Is HCuCl⁻ linear or bent?

Let ρ be the departure of the H–Cu–Cl angle of HCuCl⁻ from 180°, in radians, and model the bend as motion in a whole plane with radius ρ. In cm⁻¹,

H = −7.6∇² + V, V = 6177ρ² − 811ρ⁴ + 460ρ⁶.

V (with its sixth-order term set by hand, so that it rises far out) was fitted to CCSD(T)/def2-TZVPPD energies along a relaxed scan to ρ = 0.8 (rms error 5 cm⁻¹), and K = 7.6 comes from the mass-weighted length of that path's inner part; the rounded numbers define H. Its levels E(n, ℓ) have n radial nodes and angular momentum ℓ. Bound γ = 1 − 4[E(0,1) − E(0,0)]/[E(1,0) − E(0,0)], which is −1 for a harmonic linear molecule and +1 for a rigidly bent one. All claims are about this model, not about experiment.

Bounds, including derived ones, are rounded outwards (lower ones down, upper ones up). Slacks come from the printed numbers.

V is lowest at 180°, with harmonic quantum 2√(7.6·6177) = 433.3. Put t = ρ². The uncertainty relation in sector ℓ is ⟨−∇²⟩⟨t⟩ ≥ (ℓ + 1)², so a line under V(t) gives a bound. V exceeds its tangent at t = b by (−811 + 920b + 460t)(t − b)², which is nonnegative only for b ≥ 0.881. For ℓ = 0, b = 0.882 gives −0.34 + 2√(7.6·5819.9311), so E(0,0) ≥ 420. For ℓ = 1, b = 0.882 gives −0.34 + 4√(7.6·5819.9311), so E(0,1) ≥ 840. For ℓ = 2, b = 0.882 gives −0.34 + 6√(7.6·5819.9311), so E(0,2) ≥ 1261.

From above, the radial function ρ^p exp(−kt) has ⟨tʲ⟩ = (p + 1)…(p + j)/(2k)ʲ and kinetic energy 2Kk(1 + ℓ²/p), or 2Kk at ℓ = 0. For ℓ = 0, p = 0 and k = 14.1 give kinetic energy 214.32000 and ⟨V⟩ = 219.04255 − 2.03964 + 0.12307, so E(0,0) ≤ 431.4460. For ℓ = 1, p = 1 and k = 14.1 give kinetic energy 428.64000 and ⟨V⟩ = 438.08511 − 6.11891 + 0.49229, so E(0,1) ≤ 861.0985. For ℓ = 2, p = 2 and k = 14 give kinetic energy 638.40000 and ⟨V⟩ = 661.82143 − 12.41327 + 1.25729, so E(0,2) ≤ 1289.0655.

Barta's bound, the least local energy Hψ/ψ of a nodeless radial function, can follow the shape of V. The function exp(−11.32455t)(1 + 0.305t)^(−9.4) has local energy

(431.423 + 264.44t + 8.73503t² + 177.232t³ + 205.157t⁴ + 42.7915t⁵)/(1 + 0.305t)²,

which dips to 431.4231 at t = 0 and 431.4231 at t = 0.078. The table gives its minimum, checked by Sturm's theorem, and each bound's slack, which is its distance to the opposite bound in the last row of the final table, relative to the zero-point energy 431.4.

ℓ | Barta's function | bound | slack | slack of the tangent | slack from above
0 | exp(−11.32455t)(1 + 0.305t)^(−9.4) | 431.423 | 0.0047% | 2.7% | 0.00066%
1 | ρ exp(−12.2t)(1 + 0.436t)^(−4.5) | 861.049 | 0.010% | 4.9% | 0.0012%
2 | ρ² exp(−12.4983t)(1 + 0.511t)^(−3.2) | 1288.975 | 0.019% | 6.5% | 0.0023%

E(1,0) has a node, so Barta's bound does not reach it. Write V = −650.65 + 6400.6ρ² + (385 + 460ρ²)(ρ² − 1.3)², and replace the square of R = ρ² − 1.3 by RPR ≤ R², where P projects on N states of the oscillator in front (and likewise for ρR, with ρ times those states), as Bazley and Fox do. That lowers every level and leaves a finite matrix. With Ritz values from above, in N + 2 states:

N | E(0,0) | E(0,1) | E(0,2) | E(1,0) | γ | time
1 | [430.96, 431.45] | [860.31, 861.10] | [1288.08, 1289.06] | [694, 1288] | [−5.6, −1.0] | 10 ms
2 | [431.44305, 431.44316] | [861.09307, 861.09319] | [1289.0557, 1289.0559] | [1286.2, 1287.4] | [−1.0107, −1.0078] | 10 ms
3 | [431.44315, 431.44316] | [861.09315, 861.09319] | [1289.0557, 1289.0559] | [1287.3782, 1287.3785] | [−1.00787, −1.00786] | 10 ms

So in this model HCuCl⁻ is close to the linear limit. E(1,0) − E(0,2), which is zero for an oscillator, lies in [−1.6777, −1.6772].

Gaps and ratios use the printed bounds unless stated. Intermediate decimals and uncertified values are each rounded from full precision. The verdict uses the row N = 3.